Replacing the long-range repulsion in a 10-dot piece of the triangular lattice by a short-range lower bound

The dots, with one orbital each, lie on a triangular grid:

     1
   2   3   4   5
 6   7   8   9
          10

The 17 nearest-neighbour bonds are 1–2–3–4–5, 6–7–8–9–10, 1–3, 2–6, 2–7, 3–7, 3–8, 4–8, 4–9, 5–9 and 8–10. The Hamiltonian is H = −t Σ hᵢⱼ + U Σ nᵢ↑nᵢ↓ + Σ Vᵢⱼnᵢnⱼ, where hᵢⱼ = Σσ (c†ᵢσ cⱼσ + h.c.) hops along a bond. Here t = 1 and U = 4, so energies are in units of t. The last sum has each pair of dots once. At r spacings apart, Vᵢⱼ is 1/r rounded to 0.01.

E₀ is the lowest energy of this finite extended Hubbard model with three electrons. How much of the repulsion can a short-range model keep, while staying below it as an operator?

Bounds are rounded outwards (lower ones down, upper ones up), and the uniform repulsion W is rounded down. Errors come from the printed numbers.

Up to one-body terms the repulsion is ½Σᵢⱼ Vᵢⱼnᵢnⱼ, with Vᵢᵢ = U. Its rows for inequivalent dots are:
dot 1: 4.00, 1.00, 1.00, 0.58, 0.38, 0.50, 0.58, 0.50, 0.38, 0.33
dot 2: 1.00, 4.00, 1.00, 0.50, 0.33, 1.00, 1.00, 0.58, 0.38, 0.38
dot 3: 1.00, 1.00, 4.00, 1.00, 0.50, 0.58, 1.00, 1.00, 0.58, 0.50
dot 4: 0.58, 0.50, 1.00, 4.00, 1.00, 0.38, 0.58, 1.00, 1.00, 0.58
dot 5: 0.38, 0.33, 0.50, 1.00, 4.00, 0.28, 0.38, 0.58, 1.00, 0.50

Put xᵢ = nᵢ − ρᵢ, with ρ = (0.19, 0.4, 0.37, 0.33, 0.21, 0.21, 0.33, 0.37, 0.4, 0.19) rounded from the symmetry-averaged density of H's numerical ground state and adjusted so that Σxᵢ = 0; all eigenvalues below are on such neutral vectors. If V − W is positive semidefinite on them, dropping ½x·(V − W)x can only lower the energy. This is Onsager's argument, and it leaves the repulsion W and a one-body potential. The simpler model's ground state, tried in the full H, also gives an upper bound. A uniform on-site W can be as large as V's least eigenvalue, 2.643, whose charge pattern is (0.13, 0.02, −0.42, 0.50, −0.24, −0.24, 0.50, −0.42, 0.02, 0.13). With W = 2.64, the dropped term's mean in H's numerical ground state is spread over V's eigenvectors as follows.

eigenvalue v | ⟨x²⟩ along it | ½(v − 2.64)⟨x²⟩
2.643 | 0.3097 | 0.0005
2.681 | 0.3539 | 0.007
2.797 | 0.2774 | 0.022
2.835 | 0.3090 | 0.030
2.929 | 0.2604 | 0.038
3.427 | 0.2149 | 0.085
3.635 | 0.2126 | 0.106
3.946 | 0.2104 | 0.137
5.077 | 0.1115 | 0.136

A small semidefinite program then chooses, for each of two ranges, a W that is positive semidefinite on neutral vectors and makes that mean nearly least, and V − W ⪰ 0 is checked exactly after rounding. The table has one entry of each symmetry class where some W isn't 0.

dot or pair | V | W on-site | W up to one bond
1 | 4.00 | 2.93 | 3.08
2 | 4.00 | 2.70 | 3.55
3 | 4.00 | 2.66 | 3.05
4 | 4.00 | 2.53 | 3.36
5 | 4.00 | 2.84 | 3.62
1–2 | 1.00 | 0 | 0.44
1–3 | 1.00 | 0 | 0.19
2–3 | 1.00 | 0 | 0.33
2–6 | 1.00 | 0 | 0.65
2–7 | 1.00 | 0 | 0.51
3–4 | 1.00 | 0 | 0.31
3–7 | 1.00 | 0 | 0.29
3–8 | 1.00 | 0 | 0.23
4–5 | 1.00 | 0 | 0.56

Each interacting model's energy is certified by Cholesky factorization in every spin sector, in about 0.03 s. The best determinant found gives −7.292, which is 0.164 above the last row's upper bound. Errors are measured from that bound, as shares of this correlation energy.

W | largest eigenvalue of V − W | dropped term's mean in H's state | Σ⟨nᵢ↑nᵢ↓⟩ in the simpler model | E₀ ≥ | E₀ ≤ | lower bound's error
none (Hartree) | 5.08 | 3.544 | 0.20 | −11.170 | −7.245 | 2265%
uniform on-site | 2.44 | 0.562 | 0.13 | −8.034 | −7.438 | 352%
on-site | 2.34 | 0.488 | 0.13 | −7.959 | −7.441 | 307%
up to one bond | 0.84 | 0.118 | 0.12 | −7.577 | −7.454 | 74%
all of V | 0.00 | 0.000 | 0.12 | −7.457 | −7.456 | –

Cutting V off in the fluctuations x, while keeping the one-body potential, isn't safe. Taking U alone or U and the bonds' Vᵢⱼ as W leaves least eigenvalues of −1.36 and −1.45 in V − W, and gives energies of about −6.496 and −7.312, both above E₀.